# A lower bound that keeps the on-site repulsion, by freezing one spin at a time: one C–H σ bond and one C–O π bond of [CH₂=CH···H···CHO]⁺ with H1 1.08 Å from C2 and 2.39 Å from C7

The reacting complex [CH₂=CH···H···CHO]⁺, with H1 1.08 Å from C2 and 2.39 Å from C7, in a straight line. Bond lengths in Å: C7–O 1.19. We keep 4 electrons in 4 atom-centred combinations of RHF/6-31G orbitals, and freeze the other 26. They are 1 = s(H1), 2 = sp(C2→H1), 3 = sp(C7), 4 = p(O). Only the Coulomb integrals (pp|qq) are kept, and the mean field of the others is included in h.

H = Σ h_pq E_pq + ½ Σ (pq|rs) (E_pq E_rs − δ_qr E_ps), where E_pq = a†_p↑ a_q↑ + a†_p↓ a_q↓. It is defined by these rounded integrals, in units of 10 millihartree, with h_pq = h_qp and (pq|rs) = (qp|rs) = (rs|pq). Any others are zero.
h11 = −145, h22 = −137, h33 = −164, h44 = −180, h12 = −43, h13 = −8, h14 = −3, h23 = 1, h24 = 1, h34 = 17
(11|11) = 82, (11|22) = 50, (11|33) = 27, (11|44) = 17, (22|22) = 81, (22|33) = 18, (22|44) = 13, (33|33) = 69, (33|44) = 37, (44|44) = 85

Proved bounds are rounded outwards, gaps and percentages come from the printed bounds, and a number after “at most” is rounded up. Means, estimates and other approximate numbers below are rounded one at a time, so a list of them can miss its exact total in the last digit, and one that shows as zero may just be small.

The aim is to bound the lowest energy E of 4 electrons from below, by an argument whose matrices have only one row for each orbital. Write n1 = E_11, T12 = E_12 + E_21 and so on, and |A|² = A†A.

## A trial state

For an upper bound use a Gutzwiller state ψ. Start from the determinant with these molecular orbitals, given as unnormalized combinations of orbitals 1 to 4:
two electrons in each of (42, 50, 7, 2) and (0, 1, −25, 50)
Expand it in occupations of the original orbitals, and multiply each term by g_p for every doubly occupied p, with g = (0.95, 0.7, 0.8, 0.45).
Summing exactly over its 36 determinants gives, for the occupations and the main hops,
⟨n1⟩ ≈ 0.97, ⟨n2⟩ ≈ 1.01, ⟨n3⟩ ≈ 0.79, ⟨n4⟩ ≈ 1.22, ⟨T12⟩ ≈ 1.94, ⟨T13⟩ ≈ 0.23, ⟨T34⟩ ≈ −1.74
The one-electron part of H has the mean −744.6555 and the repulsion 186.2453, both rounded up, so E ≤ −558.41.

## Dropping the fluctuations

Measure the charges from round values near their means, δn = n − (1, 1, 0.8, 1.2), and let W = ½ Σ (pp|qq) δn_p δn_q, summed over all p and q. Then
H − W = −322.3 − 12 n1 − 16.5 n2 − 53.9 n3 − 60.9 n4 − 43 T12 − 8 T13 − 3 T14 + T23 + T24 + 17 T34
Call the matrix of this one-electron operator F. Its eigenvalues, rounded down and checked exactly, are −75.03, −58.24, −39.56 and 29.51. The Coulomb matrix (pp|qq) is positive definite, so dropping W and filling the lowest levels gives Onsager's bound, E ≥ −322.3 − 2·75.03 − 2·58.24 = −588.84.

That is about 30.43 below the upper bound, and ⟨W⟩ in ψ accounts for 24.38 of it, because hopping keeps the charges fluctuating:
⟨δn1²⟩ ≈ 0.40, ⟨δn2²⟩ ≈ 0.40, ⟨δn3²⟩ ≈ 0.29, ⟨δn4²⟩ ≈ 0.28

## How much on-site repulsion can be kept

The next argument can handle on-site terms ½ u_p δn_p², so take as much of them out of W as leaves the rest a sum of squares. Then Σ u_p c_p² can't exceed Σ (pp|qq) c_p c_q for any charges c that add up to zero. The tightest limits from moving one charge between two orbitals, along with the tightest for each orbital, are
u1 + u2 ≤ 63, u1 + u3 ≤ 97, u3 + u4 ≤ 80
W is smallest on a pattern of charges near c = (4, −3, −2, 1), which gives the limit 16 u1 + 9 u2 + 4 u3 + u4 ≤ 896.
Each unit of u_p gains about ½ ⟨δn_p²⟩, and the estimates here use unrounded values. Equal values can go up to about 29.8, for an estimated gain of 20.4. By this estimate, it is better to spend where the fluctuation is largest for its coefficient in these limits. Within the limits from every possible c, we maximize a weighted sum of the √(u_p + ū), where ū is the limit for equal values. We try weighting by the fluctuations, and then by how fast each u_p raises the next argument's bound, and keep the u with the higher bound. Tuning numerically gives
u = (22, 36, 27, 46), with an estimated gain of 21.9.
With these values, the rest of W is smallest on a pattern of charges near c = (1, −1, −1, 1), which gives the limit u1 + u2 + u3 + u4 ≤ 133.
The δn add up to zero, so eliminate δn4 from W′ = W − ½ Σ u_p δn_p² and complete the square in each of the others in turn. The weights are about 33, 2.2 and 0.69, all positive, so W′ ≥ 0, and dropping it leaves a Hubbard model.

## Freezing one spin at a time

Let z_p = n_p − 1 and s_pσ = 2 a†_pσ a_pσ − 1, which is ±1. Then ½ u_p z_p² = Δ_p (1 + s_p↑ s_p↓), with Δ = u/4. Following Langer and Mattis, give half of this interaction to each spin. The up electrons then move in a potential ±Δ_p that the down electrons set:
K↑ = Σ M_pq (a†_p↑ a_q↑ − ½ δ_pq), with M_pq = f_pq + δ_pq Δ_p s_p↓,
and likewise for K↓. Off the diagonal, f = F. On it, f_pp = F_pp − u_p z̄_p − μ − v_p, where z̄ = z − δn is roughly the mean of z, and μ is a chemical potential, which is tuned, and usually puts zero between the filled and empty eigenvalues of f, or near a half-filled one. The terms v_p z_p are held back to cancel ones that the squares will produce, so v is adjusted to match those, both before and after the squares are rounded. Take
Δ = (5.5, 9, 6.75, 11.5)
z̄ = (0, 0, −0.2, 0.2)
μ = −48
v = (0.8, 0.5, 1.2, −5.4)
Then f has the diagonal (35.2, 31, −1.7, −16.7). The constant gains tr F + Σ Δ + ½ Σ u z̄² + μ Σ z, and becomes −322.3 − 143.3 + 32.75 + 1.46 = −431.39. So
H ≥ K↑ + K↓ − 431.39 + 0.8 z1 + 0.5 z2 + 1.2 z3 − 5.4 z4

For two vectors χ and φ, let C = Σ χ_p a_p↑ and B = Σ (Mφ)_p a_p↑. The s_p↓ commute with every a_q↑, so B†B + BB† is just |Mφ|², and the terms with six fermion operators cancel between these two squares:
|wC + B|² + |wC† − B†|² = w² |χ|² + |Mφ|² + w ([C†, B] + [B†, C])
If the χ and φ run over dual bases, the commutators add up to 4K↑. Since s² = 1, |Mφ|² = φ·Qφ + 2 Σ Δ_p φ_p (fφ)_p s_p↓, where Q = f² + Δ². So, dividing by 4w and adding the two spins,
K↑ + K↓ ≥ −Σ (w |χ|² + φ·Qφ/w)/2 − Σ r_p z_p, with r_p = Δ_p Σ φ_p (fφ)_p/w,
where the unlabelled sums run over the basis, and each member has its own w > 0. Call the first sum the cost. The lower triangle of Q, rounded, is
1: 3191
2: −2858, 2893
3: −362, 390, 402
4: −235, 160, −288, 710

## Choosing the basis

The simplest choice makes χ = φ each orbital in turn, with w = √Q_pp. The cost is then about 56.5 + 53.8 + 20.1 + 26.6 = 157.0, which would give about −588.4 if the terms in z still cancelled. That wastes the off-diagonal part of Q. Replacing the basis vector φ⁽ᵏ⁾ by φ⁽ᵏ⁾ − x φ⁽ʲ⁾, and χ⁽ʲ⁾ by χ⁽ʲ⁾ + x χ⁽ᵏ⁾, keeps the bases dual. To second order it is best at x = Q_jk/(w_j (w_j + w_k)), where it gains Q_jk²/(2 w_j w_k (w_j + w_k)). These are the pairs with a Q_jk that is not rounded to zero, or the twelve largest if there are more, worked out from the unrounded Q.

| j, k | x | estimated gain |
| --- | --- | --- |
| 1, 2 | −0.46 | 12.19 |
| 1, 3 | −0.08 | 0.76 |
| 1, 4 | −0.05 | 0.22 |
| 2, 3 | 0.10 | 0.96 |
| 2, 4 | 0.04 | 0.11 |
| 3, 4 | −0.31 | 1.66 |

No basis can bring the cost below the trace of √Q, which is about 133.2. That is reached when Σ w χχᵀ = √Q, so take the χ from completing squares in √Q, which to first order gives the x above. We choose the basis before the last adjustment of v, and so with a Q slightly different from the one shown. The dual vectors φ form a triangular matrix. Round it to one decimal, move entries below its diagonal by 0.1 where that lowers the cost, and drop those that gain almost nothing. The χ are then the exact duals of the φ, and are shown rounded. Each w is near √(φ·Qφ/|χ|²), and each cost (w |χ|² + φ·Qφ/w)/2 is rounded up.

| φ | χ | φ·Qφ | w | cost |
| --- | --- | --- | --- | --- |
| (1, 0, 0, 0) | (1, −0.7, −0.07, −0.07) | 3191 | 46 | 69.19 |
| (0.7, 1, 0, 0) | (0, 1, 0.1, −0.04) | 456.1 | 21 | 21.49 |
| (0, −0.1, 1, 0) | (0, 0, 1, −0.4) | 353.3 | 17 | 20.26 |
| (0.1, 0, 0.4, 1) | (0, 0, 0, 1) | 500.3 | 22 | 22.38 |

They give r ≈ (0.776, 0.497, 1.190, −5.332). Since |z_p| ≤ 1, what is left of Σ (v_p − r_p) z_p is at least −0.11. Hence
E ≥ −431.39 − 69.19 − 21.49 − 20.26 − 22.38 − 0.11 = −564.82
which closes 79% of the gap between Onsager's bound and the upper bound.

## Where the slack is

The lower bound is at most 6.41 below the upper bound. Evaluating each nonnegative part in ψ shows where that slack lies.

| part | slack |
| --- | --- |
| W′, the repulsion that was dropped | 2.43 |
| the squares of the first row | 0.78 |
| the squares of the second row | 1.21 |
| the squares of the third row | 0.33 |
| the squares of the fourth row | 1.54 |
| rounding, and the leftover terms in z | 0.12 |

## Result

So −564.82 ≤ E ≤ −558.41 is proved for this Hamiltonian. The window is 6.41 wide (about 64 millihartree). Diagonalizing in floating point gives E ≈ −558.47, which isn't part of the proof.

# The same method for 4 electrons in 4 orbitals of [CH₂=CH···H···CHO]⁺ with H1 1.20 Å from C2 and 1.50 Å from C7

The reacting complex [CH₂=CH···H···CHO]⁺, with H1 1.20 Å from C2 and 1.50 Å from C7, in a straight line. Bond lengths in Å: C7–O 1.19. We keep 4 electrons in 4 atom-centred combinations of RHF/6-31G orbitals, and freeze the other 26. They are 1 = s(H1), 2 = sp(C2), 3 = p(C7), 4 = p(O). Only the Coulomb integrals (pp|qq) are kept, and the mean field of the others is included in h.

H = Σ h_pq E_pq + ½ Σ (pq|rs) (E_pq E_rs − δ_qr E_ps), where E_pq = a†_p↑ a_q↑ + a†_p↓ a_q↓. It is defined by these rounded integrals, in units of 10 millihartree, with h_pq = h_qp and (pq|rs) = (qp|rs) = (rs|pq). Any others are zero.
h11 = −160, h22 = −135, h33 = −177, h44 = −195, h12 = −39, h13 = 28, h14 = −4, h23 = −1, h24 = −1, h34 = −18
(11|11) = 85, (11|22) = 47, (11|33) = 40, (11|44) = 23, (22|22) = 77, (22|33) = 24, (22|44) = 16, (33|33) = 71, (33|44) = 37, (44|44) = 83

The aim is to bound the lowest energy E of 4 electrons from below, by an argument whose matrices have only one row for each orbital.

## A trial state

For an upper bound use a Gutzwiller state ψ. Start from the determinant with these molecular orbitals, given as unnormalized combinations of orbitals 1 to 4:
two electrons in each of (25, 24, −16, 1) and (2, 7, 17, 50)
Expand it in occupations of the original orbitals, and multiply each term by g_p for every doubly occupied p, with g = (0.95, 0.7, 0.85, 0.5).
Summing exactly over its 36 determinants gives, for the occupations and the main hops,
⟨n1⟩ ≈ 0.96, ⟨n2⟩ ≈ 0.79, ⟨n3⟩ ≈ 0.79, ⟨n4⟩ ≈ 1.47, ⟨T12⟩ ≈ 1.67, ⟨T13⟩ ≈ −0.99, ⟨T34⟩ ≈ 1.49
The one-electron part of H has the mean −806.006 and the repulsion 218.885, both rounded up, so E ≤ −587.12.

## Dropping the fluctuations

Measure the charges from round values near their means, δn = n − (0.9, 0.8, 0.8, 1.5), and let W = ½ Σ (pp|qq) δn_p δn_q, summed over all p and q. Then
H − W = −347.81 − 21.9 n1 − 26.4 n2 − 45 n3 − 48.9 n4 − 39 T12 + 28 T13 − 4 T14 − T23 − T24 − 18 T34
Its eigenvalues, rounded down and checked exactly, are −78.41, −58.45, −28.26 and 22.9. The Coulomb matrix (pp|qq) is positive definite, so dropping W and filling the lowest levels gives Onsager's bound, E ≥ −347.81 − 2·78.41 − 2·58.45 = −621.53.

That is about 34.41 below the upper bound, and ⟨W⟩ in ψ accounts for 30.62 of it, because hopping keeps the charges fluctuating:
⟨δn1²⟩ ≈ 0.44, ⟨δn2²⟩ ≈ 0.39, ⟨δn3²⟩ ≈ 0.39, ⟨δn4²⟩ ≈ 0.30

## How much on-site repulsion can be kept

The next argument can handle on-site terms ½ u_p δn_p², so take as much of them out of W as leaves the rest a sum of squares. Then Σ u_p c_p² can't exceed Σ (pp|qq) c_p c_q for any charges c that add up to zero. The tightest limits from moving one charge between two orbitals, along with the tightest for each orbital, are
u1 + u2 ≤ 68, u1 + u3 ≤ 76, u3 + u4 ≤ 80
W is smallest on a pattern of charges near c = (2, −1, −2, 1), which gives the limit 4 u1 + u2 + 4 u3 + u4 ≤ 284.
Equal values can go up to about 28.3, for an estimated gain of 21.5. Tuning numerically gives
u = (18, 42, 27, 40), with an estimated gain of 23.4.
With these values, the rest of W is smallest on a pattern of charges near c = (1, −1, −1, 1), which gives the limit u1 + u2 + u3 + u4 ≤ 130.
The δn add up to zero, so eliminate δn4 from W′ = W − ½ Σ u_p δn_p² and complete the square in each of the others in turn. The weights are about 32, 2.7 and 0.62, all positive, so W′ ≥ 0, and dropping it leaves a Hubbard model.

## Freezing one spin at a time

Take
Δ = (4.5, 10.5, 6.75, 10)
z̄ = (−0.1, −0.2, −0.2, 0.5)
μ = −45
v = (0.2, 3.8, 1.1, −6.2)
Then f has the diagonal (24.7, 23.2, 4.3, −17.7). The constant gains tr F + Σ Δ + ½ Σ u z̄² + μ Σ z, and becomes −347.81 − 142.2 + 31.75 + 6.47 = −451.79. So
H ≥ K↑ + K↓ − 451.79 + 0.2 z1 + 3.8 z2 + 1.1 z3 − 6.2 z4

The lower triangle of Q, rounded, is
1: 2951
2: −1892, 2171
3: 923, −1102, 1173
4: −493, 169, 130, 754

## Choosing the basis

The simplest choice makes χ = φ each orbital in turn, with w = √Q_pp. The cost is then about 54.3 + 46.6 + 34.2 + 27.5 = 162.6, which would give about −614.4 if the terms in z still cancelled. That wastes the off-diagonal part of Q. These are the pairs with a Q_jk that is not rounded to zero, or the twelve largest if there are more, worked out from the unrounded Q.

| j, k | x | estimated gain |
| --- | --- | --- |
| 1, 2 | −0.35 | 7.01 |
| 1, 3 | 0.19 | 2.58 |
| 1, 4 | −0.11 | 1.00 |
| 2, 3 | −0.29 | 4.70 |
| 2, 4 | 0.05 | 0.15 |
| 3, 4 | 0.06 | 0.15 |

No basis can bring the cost below the trace of √Q, which is about 146.0. That is reached when Σ w χχᵀ = √Q, so take the χ from completing squares in √Q, which to first order gives the x above.

| φ | χ | φ·Qφ | w | cost |
| --- | --- | --- | --- | --- |
| (1, 0, 0, 0) | (1, −0.4, 0.22, −0.156) | 2951 | 49 | 60.32 |
| (0.4, 1, 0, 0) | (0, 1, −0.3, −0.06) | 1130 | 32 | 35.16 |
| (−0.1, 0.3, 1, 0) | (0, 0, 1, 0.2) | 666.03 | 25 | 26.33 |
| (0.2, 0, −0.2, 1) | (0, 0, 0, 1) | 596 | 24 | 24.42 |

They give r ≈ (0.21, 3.74, 1.07, −6.21). Since |z_p| ≤ 1, what is left of Σ (v_p − r_p) z_p is at least −0.11. Hence
E ≥ −451.79 − 60.32 − 35.16 − 26.33 − 24.42 − 0.11 = −598.13
which closes 68% of the gap between Onsager's bound and the upper bound.

## Where the slack is

The lower bound is at most 11.01 below the upper bound.

| part | slack |
| --- | --- |
| W′, the repulsion that was dropped | 7.20 |
| the squares of the first row | 0.55 |
| the squares of the second row | 0.56 |
| the squares of the third row | 1.23 |
| the squares of the fourth row | 1.36 |
| rounding, and the leftover terms in z | 0.11 |

## Result

So −598.13 ≤ E ≤ −587.12 is proved for this Hamiltonian. The window is 11.01 wide (about 110 millihartree). Diagonalizing in floating point gives E ≈ −587.47, which isn't part of the proof.

# The same method for 4 electrons in 4 orbitals of [CH₂=CH···H···CHO]⁺ with H1 1.48 Å from C2 and 1.22 Å from C7

The reacting complex [CH₂=CH···H···CHO]⁺, with H1 1.48 Å from C2 and 1.22 Å from C7, in a straight line. We keep 4 electrons in 4 atom-centred combinations of RHF/6-31G orbitals, and freeze the other 26. They are 1 = s(H1), 2 = sp(C2), 3 = sp(C7), 4 = p(O). Only the Coulomb integrals (pp|qq) are kept, and the mean field of the others is included in h.

H = Σ h_pq E_pq + ½ Σ (pq|rs) (E_pq E_rs − δ_qr E_ps), where E_pq = a†_p↑ a_q↑ + a†_p↓ a_q↓. It is defined by these rounded integrals, in units of 10 millihartree, with h_pq = h_qp and (pq|rs) = (qp|rs) = (rs|pq). Any others are zero.
h11 = −163, h22 = −121, h33 = −187, h44 = −202, h12 = −29, h13 = −37, h14 = −4, h23 = 3, h24 = −2, h34 = 16
(11|11) = 86, (11|22) = 41, (11|33) = 47, (11|44) = 24, (22|22) = 70, (22|33) = 24, (22|44) = 16, (33|33) = 76, (33|44) = 37, (44|44) = 81

The aim is to bound the lowest energy E of 4 electrons from below, by an argument whose matrices have only one row for each orbital.

## A trial state

For an upper bound use a Gutzwiller state ψ. Start from the determinant with these molecular orbitals, given as unnormalized combinations of orbitals 1 to 4:
two electrons in each of (20, 13, 18, 0) and (1, 3, −4, 20)
Expand it in occupations of the original orbitals, and multiply each term by g_p for every doubly occupied p, with g = (0.9, 0.65, 0.8, 0.55).
Summing exactly over its 36 determinants gives, for the occupations and the main hops,
⟨n1⟩ ≈ 0.95, ⟨n2⟩ ≈ 0.48, ⟨n3⟩ ≈ 0.85, ⟨n4⟩ ≈ 1.72, ⟨T12⟩ ≈ 1.24, ⟨T13⟩ ≈ 1.49, ⟨T34⟩ ≈ −1.00
The one-electron part of H has the mean −827.406 and the repulsion 236.021, both rounded up, so E ≤ −591.38.

## Dropping the fluctuations

Measure the charges from round values near their means, δn = n − (1, 0.5, 0.8, 1.7), and let W = ½ Σ (pp|qq) δn_p δn_q, summed over all p and q. Then
H − W = −365.535 − 21.1 n1 − 33.6 n2 − 42.3 n3 − 43.2 n4 − 29 T12 − 37 T13 − 4 T14 + 3 T23 − 2 T24 + 16 T34
Its eigenvalues, rounded down and checked exactly, are −78.27, −52.41, −30.29 and 20.75. The Coulomb matrix (pp|qq) is positive definite, so dropping W and filling the lowest levels gives Onsager's bound, E ≥ −365.535 − 2·78.27 − 2·52.41 = −626.895.

That is about 35.52 below the upper bound, and ⟨W⟩ in ψ accounts for 28.58 of it, because hopping keeps the charges fluctuating:
⟨δn1²⟩ ≈ 0.44, ⟨δn2²⟩ ≈ 0.31, ⟨δn3²⟩ ≈ 0.42, ⟨δn4²⟩ ≈ 0.21

## How much on-site repulsion can be kept

The next argument can handle on-site terms ½ u_p δn_p², so take as much of them out of W as leaves the rest a sum of squares. Then Σ u_p c_p² can't exceed Σ (pp|qq) c_p c_q for any charges c that add up to zero. The tightest limits from moving one charge between two orbitals, along with the tightest for each orbital, are
u1 + u2 ≤ 74, u1 + u3 ≤ 68, u3 + u4 ≤ 83
W is smallest on a pattern of charges near c = (2, −1, −2, 1), which gives the limit 4 u1 + u2 + 4 u3 + u4 ≤ 271.
Equal values can go up to about 27.1, for an estimated gain of 18.8. Tuning numerically gives
u = (25, 32, 26, 31), with an estimated gain of 19.3.
The δn add up to zero, so eliminate δn4 from W′ = W − ½ Σ u_p δn_p² and complete the square in each of the others in turn. The weights are about 32, 7.4 and 0.46, all positive, so W′ ≥ 0, and dropping it leaves a Hubbard model.

## Freezing one spin at a time

Take
Δ = (6.25, 8, 6.5, 7.75)
z̄ = (0, −0.5, −0.2, 0.7)
μ = −43
v = (0.5, 4.6, 0.4, −5.7)
Then f has the diagonal (21.4, 20.8, 5.5, −16.2). The constant gains tr F + Σ Δ + ½ Σ u z̄² + μ Σ z, and becomes −365.535 − 140.2 + 28.5 + 12.115 = −465.12. So
H ≥ K↑ + K↓ − 465.12 + 0.5 z1 + 4.6 z2 + 0.4 z3 − 5.7 z4

The lower triangle of Q, rounded, is
1: 2723
2: −1327, 1351
3: −1146, 1120, 1707
4: −555, 155, −29, 599

## Choosing the basis

The simplest choice makes χ = φ each orbital in turn, with w = √Q_pp. The cost is then about 52.2 + 36.8 + 41.3 + 24.5 = 154.8, which would give about −619.9 if the terms in z still cancelled. That wastes the off-diagonal part of Q. These are the pairs with a Q_jk that is not rounded to zero, or the twelve largest if there are more, worked out from the unrounded Q.

| j, k | x | estimated gain |
| --- | --- | --- |
| 1, 2 | −0.29 | 5.16 |
| 1, 3 | −0.23 | 3.26 |
| 1, 4 | −0.14 | 1.57 |
| 2, 3 | 0.39 | 5.29 |
| 2, 4 | 0.07 | 0.22 |
| 3, 4 | −0.01 | 0.01 |

No basis can bring the cost below the trace of √Q, which is about 138.8. That is reached when Σ w χχᵀ = √Q, so take the χ from completing squares in √Q, which to first order gives the x above.

| φ | χ | φ·Qφ | w | cost |
| --- | --- | --- | --- | --- |
| (1, 0, 0, 0) | (1, −0.3, −0.22, −0.178) | 2723 | 48 | 56.45 |
| (0.3, 1, 0, 0) | (0, 1, 0.4, −0.04) | 799.6 | 26 | 30.48 |
| (0.1, −0.4, 1, 0) | (0, 0, 1, −0.1) | 931 | 30 | 30.67 |
| (0.2, 0, 0.1, 1) | (0, 0, 0, 1) | 451 | 21 | 21.24 |

They give r ≈ (0.4699, 4.5999, 0.4132, −5.6833). Since |z_p| ≤ 1, what is left of Σ (v_p − r_p) z_p is at least −0.07. Hence
E ≥ −465.12 − 56.45 − 30.48 − 30.67 − 21.24 − 0.07 = −604.03
which closes 64% of the gap between Onsager's bound and the upper bound.

## Where the slack is

The lower bound is at most 12.65 below the upper bound.

| part | slack |
| --- | --- |
| W′, the repulsion that was dropped | 9.29 |
| the squares of the first row | 0.41 |
| the squares of the second row | 0.63 |
| the squares of the third row | 0.87 |
| the squares of the fourth row | 1.37 |
| rounding, and the leftover terms in z | 0.07 |
| rounding of the total and of the rows above | 0.01 |

## Result

So −604.03 ≤ E ≤ −591.38 is proved for this Hamiltonian. The window is 12.65 wide (about 127 millihartree). Diagonalizing in floating point gives E ≈ −591.97, which isn't part of the proof.